Weighted clusters for the spin-1 Heisenberg model on the doubly decorated triangular lattice, J = (1, 1)

Spins 1 sit on the infinite triangular lattice with two extra sites in a row on every bond. Its 2D cell has seven sites (A, B1 to B6), and B2(−1,0) is B2 shifted by (−1,0) cells. Each cell's nine bonds form two symmetry classes:
class 1, J₁ = 1: A–B1, A–B2, A–B3, A–B4, A–B5, A–B6 (making six-arm stars)
class 2, J₂ = 1: B1–B2(−1,0), B3–B5(0,1), B4–B6(−1,1) (making dimers)
H = Σ J Sᵢ·Sⱼ counts each bond once, with ħ = 1. Bound the ground-state energy per site, e.

Bounds are rounded outwards (lower ones down, upper ones up). Unless stated otherwise, gaps and percentages come from the printed numbers.

Let c₁, c₂ be the means of ⟨S·S⟩ over each class. Then e = (6/7)c₁ + (3/7)c₂. Adding angular momenta shows c₁ + c₂ ≥ −3 on a two-arm star (B1, A, B2(−1,0)) and 6c₁ ≥ −7 on a six-arm star (A, B1, B2, B3, B4, B5, B6). Multiplying by 3/7 and 1/14 and summing gives e ≥ −1.7858.

Any state bounds e from above. These repeat a unit along the given cell vectors, perhaps with commuting or disjoint gates on top, so that interval arithmetic can evaluate them on the infinite lattice.
optimized unit | repeated by | e ≤
21 unentangled spins | (1,1) (1,−2) | −1.2081
21 spins with 27 commuting gates exp(−iθSᶻSᶻ), one a bond, in local axes | (1,1) (1,−2) | −1.4467
two 8-site and one 5-site cluster | (1,1) (1,−2) | −1.4025
two 8-site and one 5-site cluster joined by three 3-site and two 2-site gates | (1,1) (1,−2) | −1.4819

For Anderson's cluster bound, spread one cell's total couplings, 6 for c₁ and 3 for c₂, over the matching terms in a cluster, to make an operator W. Averaged over its symmetry copies, ⟨W⟩ = 7e in the ground state, so e ≥ λ/7 for its lowest eigenvalue λ. The weights can be tuned, and other terms added with weights that cancel over equivalent places, since neither changes that average. These are six of 33 clusters tried with tuned weights, each the best trade-off of bound and simplicity in its size range, except IV, picked as a weaker contrast:
I, B1 with its two neighbours and one further site: B1, A, B2(−1,0), B2
II, B1 with its two neighbours and two further sites: B1, A, B2(−1,0), B4, B5
III, B1 with its two neighbours and four further sites: B1, A, B2(−1,0), B2, A(−1,0), B4, B5
IV, a class-1 bond with three of its six neighbours and two further sites: A, B1, B2(−1,0), B3, B6, B5(0,1), B4(1,−1)
V, B1 with its two neighbours and five further sites: B1, A, B2(−1,0), A(−1,0), B4, B5, B3, B6
VI, B1 with its two neighbours and seven further sites: B1, A, B2(−1,0), B2, A(−1,0), B1(1,0), B4, B5, B3, B6

The table has certified lower bounds on e, with the number of free weights in brackets. The gap is from a row's best bound to the best trial state's energy, relative to that energy's magnitude, 1.4819.
cluster | sites | bonds by class | equal weights | tuned weights | added pair terms | added four-site terms | gap | seconds
I | 4 | 2+1 | −1.9911 | −1.9286 (1) | −1.9286 (2) | none free | 30% | <0.1
II | 5 | 3+1 | −1.8567 | −1.8151 (1) | −1.8151 (2) | none free | 22% | 0.1
III | 7 | 5+1 | −1.7444 | −1.7205 (3) | −1.7201 (10) | −1.7201 (11) | 16% | 0.2
IV | 7 | 3+3 | −1.7473 | none free | none free | none free | 18% | <0.1
V | 8 | 6+1 | −1.7200 | −1.6930 (3) | −1.6606 (14) | −1.6603 (25) | 12% | 1
VI | 10 | 7+2 | −1.6968 | −1.6567 (5) | −1.6112 (32) | not run | 8.7% | 24
On VI, tuned weights close 19% of the gap from −1.6968 and added pair terms 21%.

Number the sites of VI from 1 to 10. Each row's terms share its weight evenly.
for | terms | equal weight | mean in a ground state of that W | tuned weight
c₁ | 1–2 | 6/7 | −0.952 | 1.6
c₁ | 2–4 | 6/7 | −0.759 | 1.2
c₁ | 2–7, 2–8 | 12/7 | −1.191 | 1.4
c₁ | 2–9, 2–10 | 12/7 | −1.191 | 1.3
c₁ | 3–5 | 6/7 | −1.377 | 0.5
c₂ | 1–3 | 1.5 | −1.572 | 2.1
c₂ | 4–6 | 1.5 | −1.859 | 0.9
Equal weights let c₁ be −1.377 on 3–5 but −0.759 on the equivalent 2–4. Tuning gives these two terms the weights 0.50 and 1.2, and both means become −1.100 in a mixture of the tuned W's lowest states. For total Sᶻ = 2, 3, 4, 5, 6, W's lowest levels are −11.5972, −11.5972, −11.5972, −10.9051, −9.5145, and no other sector goes below the least of them. With these rounded weights, interval Cholesky factorization proves W ≥ −11.5972, so e ≥ −1.6568. The table's −1.6567 comes from a separate certificate, with the weights tuned to seven decimals.

That optimum still tells apart operators that the lattice makes equivalent. Added terms equalize the sets (a), (b) and (c) in turn, each the best of up to four tried, using six of the 27 further free weights.
set | added terms | mean just before its turn | weight
(a) | S·S on 1–4 | 0.667 | −0.49
(a) | S·S on 7–10, 8–9 | 1.000 | 0.49
(b) | S·S on 1–9, 1–10 | 0.754 | −0.91
(b) | S·S on 4–7, 4–8 | 0.797 | 0.42
(b) | S·S on 7–8 | 0.920 | 0.245
(b) | S·S on 9–10 | 0.920 | 0.245
(c) | S·S on 1–7, 1–8 | 0.748 | −0.91
(c) | S·S on 4–9, 4–10 | 0.819 | 0.42
(c) | S·S on 7–9, 8–10 | 0.996 | 0.49
The seven earlier weights are now 1.372, 0.857, 1.624, 1.624, 0.523, 2.834, 0.166. With this rounding, W ≥ −11.2867, so e ≥ −1.6124, a gain of 0.0444. With unrounded weights, the three steps bring 60%, 3% and 37% of the gain. The table's −1.6112 comes from a separate certificate, with all 32 free weights tuned to seven decimals.

The best lower bound is the table's entry for VI with added pair terms, whose certificate isn't printed. So −1.6112 ≤ e ≤ −1.4819, which is 0.2738 to 0.4031 below the unentangled state's −1.2081.
uncertified mean | optimum of cluster VI | best trial state | difference × coefficient in e
c₁ | −1.0771 | −0.9779 | 0.0850
c₂ | −1.6052 | −1.5020 | 0.0442
The last column adds up to 0.1292, which differs from cluster VI's gap of 0.1293 owing to rounding.

Retuning cluster V, without added terms, at other values of J₂ gives these bounds, beside its uncertified means:
J₂ | e ≥ | c₁ | c₂
0.25 | −1.1774 | −1.18 | −1.51
0.5 | −1.3442 | −1.17 | −1.59
0.75 | −1.5170 | −1.16 | −1.63
1.25 | −1.8712 | −1.14 | −1.67
1.5 | −2.0513 | −1.13 | −1.69
2 | −2.4162 | −1.10 | −1.72
Used as a trial state at another J₂, the original ground state has energy e + ((3/7)c₂)(J₂ − 1), which can't be below that row's bound. Since e ≤ −1.4819, J₂ = 0.25 gives c₂ ≤ (−1.1774 + 1.4819)/(−9/28) ≤ −0.947.